Temple–Kato bounds from the top down for a Hulthén potential with exponential terms

(a) A particle in three dimensions has H = −∇² + V with V = −6/(e^r − 1) − 16e^(−r) (ħ²/2m = 1). E₀ < E₁ < … are its levels among s states. Starting from a crude lower bound on E₂, enclose E₁ and then E₀.
(b) As in (a), with V = −10/(e^r − 1) − 16e^(−r).

Bounds are rounded outwards (lower ones down, upper ones up), and energy variances are rounded up. Gaps and percentages come from the rounded numbers as printed.

(a) On u = rψ, with u(0) = 0, H acts as −u″ + Vu. Put z = 1 − e^(−r) ∈ (0, 1), so that z′ = 1 − z and V = −6/z − 10 + 16z.

Let E₂ mean the edge of the continuum if there is no third level. The Hulthén potential V₀ = −15/z has levels eₙ = −(15 + (n + 1)²)²/(2n + 2)² while (n + 1)² < 15, and a continuum from −15. Since
  z(V − V₀ − 14) = 9 − 24z + 16z² = 16(z − 3/4)² ≥ 0
min–max gives E₂ ≥ −16 + 14 = −2.

Write η for a state's mean energy and σ² for its variance. For χ = (z − 3/8)φ with φ = z e^(−r), (H + 4)χ = (−7/(8z) + 31/4 − 21z + 16z²)φ. Averaging over the normalized φ², ⟨zⁿ⁺¹⟩/⟨zⁿ⟩ = (n + 3)/(n + 5), so ⟨1/z²⟩ = 6, ⟨1/z⟩ = 2, ⟨z⟩ = 3/5, ⟨z²⟩ = 2/5, ⟨z³⟩ = 2/7 and ⟨z⁴⟩ = 3/14. Then
  ‖χ‖² = ⟨9/64 − 3z/4 + z²⟩ = 9/64 − 9/20 + 2/5 = 29/320
  (χ, (H + 4)χ) = ⟨21/(64z) − 121/32 + 125z/8 − 27z² + 16z³⟩ = 21/32 − 121/32 + 75/8 − 54/5 + 32/7 = 3/140
  ‖(H + 4)χ‖² = ⟨49/(64z²) − 217/(16z) + 1549/16 − 707z/2 + 689z² − 672z³ + 256z⁴⟩ = 147/32 − 217/8 + 1549/16 − 2121/10 + 1378/5 − 192 + 384/7 = 143/224
so η₁ = −4 + (3/140)/(29/320) = −764/203 and σ₁² = (143/224)/(29/320) − (48/203)² < 6.99. As (H − E₁)(H + 2) ≥ 0, E₁ ≥ −764/203 − 6.99/(−2 + 764/203) > −7.73.

Now E₁ ≥ −8 serves in Temple's inequality for the lowest level. For u = φ = z e^(−8r/3), (H + 211/9)u = (1/(3z) + 16z)φ. Averaging over the normalized φ², ⟨zⁿ⁺¹⟩/⟨zⁿ⟩ = 3(n + 3)/(3n + 25), so ⟨1/z²⟩ = 209/9, ⟨1/z⟩ = 11/3, ⟨z⟩ = 9/25 and ⟨z²⟩ = 27/175. Then
  (u, (H + 211/9)u) = ⟨1/(3z) + 16z⟩ = 11/9 + 144/25 = 1571/225
  ‖(H + 211/9)u‖² = ⟨1/(9z²) + 32/3 + 256z²⟩ = 209/81 + 32/3 + 6912/175 = 747647/14175
so η = −211/9 + 1571/225 = −3704/225 and σ² = 747647/14175 − (1571/225)² < 4. Thus E₀ ≥ −3704/225 − 4/(−8 + 3704/225) > −16.94.

Since E₀ ≤ −3704/225, also (H + 3704/225)(H − E₁) ≥ 0, and χ gives Kato's E₁ ≤ −764/203 + 6.99/(−764/203 + 3704/225) < −3.21.

So −16.94 ≤ E₀ ≤ −16.46, a gap of 2.9% of the binding energy. Numerically (uncertified) E₀ ≈ −16.732. On the same scale the lower bound misses it by 1.2%, and the upper by 1.6%. The interval −7.73 ≤ E₁ ≤ −3.21, around the numerical −4.141, is 36% of the numerical spacing.

(b) Put z = 1 − e^(−r) ∈ (0, 1), so that z′ = 1 − z and V = −10/z − 6 + 16z.

The Hulthén potential V₀ = −17/z has levels eₙ = −(17 + (n + 1)²)²/(2n + 2)² while (n + 1)² < 17, and a continuum from −17. Since
  z(V − V₀ − 15) = 7 − 21z + 16z² = 16(z − 21/32)² + 7/64 ≥ 0
min–max gives E₂ ≥ −169/9 + 15 = −34/9.

For χ = (z − 1/3)φ with φ = z e^(−3r/2), (H + 7)χ = (15/4 − 199z/12 + 16z²)φ. Averaging over the normalized φ², ⟨zⁿ⁺¹⟩/⟨zⁿ⟩ = (n + 3)/(n + 6), so ⟨z⟩ = 1/2, ⟨z²⟩ = 2/7, ⟨z³⟩ = 5/28 and ⟨z⁴⟩ = 5/42. Then
  ‖χ‖² = ⟨1/9 − 2z/3 + z²⟩ = 1/9 − 1/3 + 2/7 = 4/63
  (χ, (H + 7)χ) = ⟨−5/4 + 167z/18 − 263z²/12 + 16z³⟩ = −5/4 + 167/36 − 263/42 + 20/7 = −1/63
  ‖(H + 7)χ‖² = ⟨225/16 − 995z/8 + 56881z²/144 − 1592z³/3 + 256z⁴⟩ = 225/16 − 995/16 + 56881/504 − 1990/21 + 640/21 = 113/252
so η₁ = −7 + (−1/63)/(4/63) = −29/4 and σ₁² = (113/252)/(4/63) − (1/4)² = 7. As (H − E₁)(H + 34/9) ≥ 0, E₁ ≥ −29/4 − 7/(−34/9 + 29/4) = −4633/500 = −9.266.

Now E₁ ≥ −10 serves in Temple's inequality for the lowest level. For u = φ = z e^(−14r/3), (H + 343/9)u = (1/(3z) + 16z)φ. Averaging over the normalized φ², ⟨zⁿ⁺¹⟩/⟨zⁿ⟩ = 3(n + 3)/(3n + 37), so ⟨1/z²⟩ = 527/9, ⟨1/z⟩ = 17/3, ⟨z⟩ = 9/37 and ⟨z²⟩ = 27/370. Then
  (u, (H + 343/9)u) = ⟨1/(3z) + 16z⟩ = 17/9 + 144/37 = 1925/333
  ‖(H + 343/9)u‖² = ⟨1/(9z²) + 32/3 + 256z²⟩ = 527/81 + 32/3 + 3456/185 = 537271/14985
so η = −343/9 + 1925/333 = −10766/333 and σ² = 537271/14985 − (1925/333)² < 2.44. Thus E₀ ≥ −10766/333 − 2.44/(−10 + 10766/333) > −32.440.

Since E₀ ≤ −10766/333, also (H + 10766/333)(H − E₁) ≥ 0, and χ gives Kato's E₁ ≤ −29/4 + 7/(−29/4 + 10766/333) < −6.970.

So −32.440 ≤ E₀ ≤ −32.330, a gap of 0.34% of the binding energy. Numerically (uncertified) E₀ ≈ −32.3707. On the same scale the lower bound misses it by 0.21%, and the upper by 0.13%. The interval −9.266 ≤ E₁ ≤ −6.970, around the numerical −8.1811, is 9.5% of the numerical spacing.